Building Bazley's bound for ¹Σ⁺, ³Σ⁺ and ³Π in BH₃⁶⁺ (line, R = 2 bohr)

Two electrons move in the continuum around fixed nuclei: B, H(1), H(2) and H(3) lie on a line in that order, with spacing R, where R = 2. In atomic units Ĥ = h₁ + h₂ + 1/r₁₂, with h = −∇²/2 − 5/r_B − 1/r_H(1) − 1/r_H(2) − 1/r_H(3). Energies omit the nuclear repulsion, 2·1/2 + 5/2 + 1/4 + 5/4 + 5/6 ≈ 5.833. The point group is C∞v, of whose rotations about the z axis only multiples of 45° are used to sort the states. In each of the sectors ¹Σ⁺ (totally symmetric), ³Σ⁺ and ³Π (transforming like x), the levels are E₀ ≤ E₁ ≤ …, with each multiplet counted once. Which configurations carry the lower bound on E₀?

Bounds are rounded outwards (lower ones down, upper ones up). Gaps and percentages come from the printed numbers.

The states of h below −1.33 are counted by the eigenvalues above 1 of its Birman–Schwinger kernel. Expanding that in 2024 Sturmians, with a bound on the rest, shows that eigenvalue number 32 is at most 0.995, so there are only 31: 11×σ + 6×π + 3×δ + φ. Gaussian orbitals |i⟩ approximate those, and 3×π + 6×σ + δ more, marked °, allow for correlation. Bounds on their residuals prove h ≥ Σ eᵢ|i⟩⟨i| − 1.33(1 − P), where P projects on all 45. These are the main ones used below, with their radius about the centre of charge, their mean inverse distance from each kind of centre (which shows where they sit) and their e:

orbital | √⟨r²⟩ | ⟨1/r_B⟩ | ⟨1/r_H(1)⟩ | ⟨1/r_H(2)⟩ | ⟨1/r_H(3)⟩ | e
1σ | 1.54 | 5.01 | 0.50 | 0.25 | 0.17 | −13.449
2σ | 1.22 | 1.14 | 0.83 | 0.32 | 0.19 | −4.353
1π | 1.79 | 1.26 | 0.49 | 0.25 | 0.17 | −4.021
3σ | 2.30 | 1.28 | 0.38 | 0.22 | 0.15 | −3.878
4σ | 1.6 | 0.62 | 1.17 | 0.58 | 0.27 | −3.138
5σ | 2.8 | 0.35 | 0.61 | 1.04 | 0.51 | −2.540
2π | 1.9 | 0.57 | 0.62 | 0.35 | 0.21 | −2.456
6σ | 2.6 | 0.55 | 0.46 | 0.31 | 0.22 | −2.235
3π | 3.1 | 0.58 | 0.34 | 0.21 | 0.15 | −2.061
7σ | 3.7 | 0.59 | 0.27 | 0.18 | 0.14 | −1.962
4π | 2.9 | 0.37 | 0.44 | 0.48 | 0.30 | −1.840
9σ | 3.1 | 0.40 | 0.51 | 0.33 | 0.25 | −1.732
7π° | 2.6 | 1.04 | 0.42 | 0.23 | 0.16 | −1.172
12σ° | 2.4 | 0.95 | 0.65 | 0.32 | 0.23 | −1.127
13σ° | 2.9 | 1.14 | 0.46 | 0.22 | 0.15 | −1.001
16σ° | 1.6 | 3.60 | 0.53 | 0.26 | 0.17 | 5.303
9π° | 1.6 | 3.49 | 0.49 | 0.25 | 0.17 | 5.382
17σ° | 1.6 | 8.22 | 0.49 | 0.25 | 0.17 | 8.960

Without repulsion a configuration has its bare energy, the sum of its e. A state with an electron outside P is only known to lie above −13.449 − 1.33 = −14.779, a ceiling on every bound from these orbitals. Bazley's projection restores part of the repulsion: by Cauchy–Schwarz, 1/r₁₂ is at least the operator that is (Q r₁₂ Q)⁻¹ on a set Q of configurations and 0 elsewhere, so that replacement lowers every level. A bound is set either by an eigenvalue of the matrix inside Q or by something left outside. Q starts from the lowest configuration. Each later step adds the lowest one outside if that holds the bound down, and otherwise the one that gains most at that step. The first few give a certificate: with their bare energies D on a diagonal and a rounded matrix M ≥ Q r₁₂ Q, completing squares in D + M⁻¹ − x leaves as many negative ones as there are eigenvalues below x. That is done with the exact M⁻¹ and shown rounded, without terms under 0.0005, and rounding M and x can leave it a little below the table's row for the same configurations. The conclusions use each table's last row, and not these short certificates.

¹Σ⁺ has 17·18/2 (σ⊗σ) + 9·10/2 (π⊗π) + 4·5/2 (δ⊗δ) + 1·2/2 (φ⊗φ) = 209 configurations. From above, 128 correlated Gaussians give −23.8654, which leaves 3.0326 to recover from bare (1σ)².

added to Q | its bare energy | bound set by | E₀ ≥ | recovered
(1σ)² | −13.449 − 13.449 = −26.898 | Q's matrix | −24.608 | 75.5%
1σ 17σ° | −13.449 + 8.960 = −4.489 | Q's matrix | −24.542 | 77.7%
1σ 3σ | −13.449 − 3.878 = −17.327 | Q's matrix | −24.486 | 79.5%
1σ 13σ° | −13.449 − 1.001 = −14.450 | Q's matrix | −24.458 | 80.5%
1σ 7σ | −13.449 − 1.962 = −15.411 | Q's matrix | −24.419 | 81.7%
1σ 2σ | −13.449 − 4.353 = −17.802 | Q's matrix | −24.393 | 82.6%
(9π°)² | 5.382 + 5.382 = 10.764 | Q's matrix | −24.373 | 83.3%
all 209 |  | Q's matrix | −24.116 | 91.7%

For the first three, with x = −24.489:

rows of M | rows of M⁻¹, to four decimals | diagonal of D + M⁻¹ − x
0.437  −0.081  −0.098 | 2.4257  0.4445  0.2453 | 0.0167
−0.081  0.489  −0.085 | 0.4445  2.1537  0.2018 | 22.1537
−0.098  −0.085  1.123 | 0.2453  0.2018  0.9272 | 8.0892

The quadratic form is about 22.154(v₂ + 0.020v₁ + 0.009v₃)² + 8.087(v₃ + 0.030v₁)² + 0.0006v₁². Outside Q nothing is below 1σ 2σ at −17.802, so E₀ ≥ −24.489, against the table's −24.486.

³Σ⁺ has 17·16/2 (σ⊗σ) + 9·8/2 (π⊗π) + 4·3/2 (δ⊗δ) = 178 configurations. From above, 256 correlated Gaussians give −16.8860, which leaves 0.9160 to recover from bare 1σ 2σ.

added to Q | its bare energy | bound set by | E₀ ≥ | recovered
1σ 2σ | −13.449 − 4.353 = −17.802 | 1σ 3σ | −17.327 | 51.9%
1σ 3σ | −13.449 − 3.878 = −17.327 | Q's matrix | −17.008 | 86.7%
1σ 4σ | −13.449 − 3.138 = −16.587 | Q's matrix | −16.988 | 88.9%
1σ 6σ | −13.449 − 2.235 = −15.684 | Q's matrix | −16.979 | 89.8%
1σ 12σ° | −13.449 − 1.127 = −14.576 | Q's matrix | −16.972 | 90.6%
1σ 9σ | −13.449 − 1.732 = −15.181 | Q's matrix | −16.968 | 91.0%
1σ 16σ° | −13.449 + 5.303 = −8.146 | Q's matrix | −16.965 | 91.4%
all 178 |  | Q's matrix | −16.926 | 95.6%

For the first three, with x = −16.99:

rows of M | rows of M⁻¹, to four decimals | diagonal of D + M⁻¹ − x
1.257  −0.076  −0.388 | 0.8427  0.0599  0.1409 | 0.0307
−0.076  1.157  −0.037 | 0.0599  0.8690  0.0237 | 0.5320
−0.388  −0.037  2.336 | 0.1409  0.0237  0.4519 | 0.8549

The quadratic form is about 0.855(v₃ + 0.165v₁ + 0.028v₂)² + 0.531(v₂ + 0.105v₁)² + 0.0015v₁². Outside Q nothing is below 1σ 5σ at −15.989, so E₀ ≥ −16.99, against the table's −16.988.

³Π has 17·9 (σ⊗π) + 9·4 (π⊗δ) + 4·1 (δ⊗φ) = 193 configurations. From above, 128 correlated Gaussians give −16.3776, which leaves 1.0924 to recover from bare 1σ 1π.

added to Q | its bare energy | bound set by | E₀ ≥ | recovered
1σ 1π | −13.449 − 4.021 = −17.470 | Q's matrix | −16.535 | 85.6%
1σ 3π | −13.449 − 2.061 = −15.510 | Q's matrix | −16.517 | 87.2%
1σ 7π° | −13.449 − 1.172 = −14.621 | Q's matrix | −16.498 | 89.0%
1σ 2π | −13.449 − 2.456 = −15.905 | Q's matrix | −16.489 | 89.8%
1σ 9π° | −13.449 + 5.382 = −8.067 | Q's matrix | −16.480 | 90.6%
1π 3σ | −4.021 − 3.878 = −7.899 | Q's matrix | −16.476 | 91.0%
1σ 4π | −13.449 − 1.840 = −15.289 | Q's matrix | −16.472 | 91.4%
all 193 |  | Q's matrix | −16.420 | 96.1%

For the first three, with x = −16.499:

rows of M | rows of M⁻¹, to four decimals | diagonal of D + M⁻¹ − x
1.070  −0.259  −0.161 | 0.9951  0.1552  0.1522 | 0.0241
−0.259  2.258  −0.610 | 0.1552  0.5154  0.2026 | 1.5044
−0.161  −0.610  1.675 | 0.1522  0.2026  0.6854 | 2.5634

The quadratic form is about 2.563(v₃ + 0.059v₁ + 0.079v₂)² + 1.488(v₂ + 0.096v₁)² + 0.0012v₁². Outside Q nothing is below 1σ 2π at −15.905, so E₀ ≥ −16.499, against the table's −16.498.

Taking out of the full Q every configuration with an orbital of one symmetry lowers the bounds by:

orbitals | ¹Σ⁺ | ³Σ⁺ | ³Π
σ | 2.782 (to bare (1σ)²) | 0.876 (to bare 1σ 2σ) | 1.050 (to bare 1σ 1π)
π | 0.091 | 0.009 | 1.050 (to bare 1σ 1π)
δ | 0.001 | under 0.001 | 0.011
φ | under 0.001 | unused | under 0.001

The full bounds took 41 s. In the vector that attains each (uncertified), the slack comes from the projected repulsion and from replacing h by e. Those two parts reach from the unrounded bound up to that vector's own true energy, and so need not add up to the gap to the Gaussians' upper bound. That gap is also given relative to the ionization energy (the ion's ground energy, from a separate trial function, less this level's upper bound: −13.417 + 23.865 = 10.448 for ¹Σ⁺, −13.417 + 16.886 = 3.469 for ³Σ⁺, −13.417 + 16.377 = 2.960 for ³Π).

sector | leading weights | true − projected repulsion | ⟨h₁ + h₂⟩ − bare | gap
¹Σ⁺ | (1σ)² 0.992, 1σ 3σ 0.0023, 1σ 2σ 0.0016 | 2.8855 − 2.6844 = 0.2011 | 0.0637 | 0.2506 (2.4%)
³Σ⁺ | 1σ 2σ 0.931, 1σ 4σ 0.048, 1σ 3σ 0.011 | 0.7939 − 0.7904 = 0.0035 | 0.0390 | 0.0400 (1.2%)
³Π | 1σ 1π 0.963, 1σ 2π 0.015, 1σ 3π 0.013 | 0.9812 − 0.9738 = 0.0074 | 0.0401 | 0.0424 (1.4%)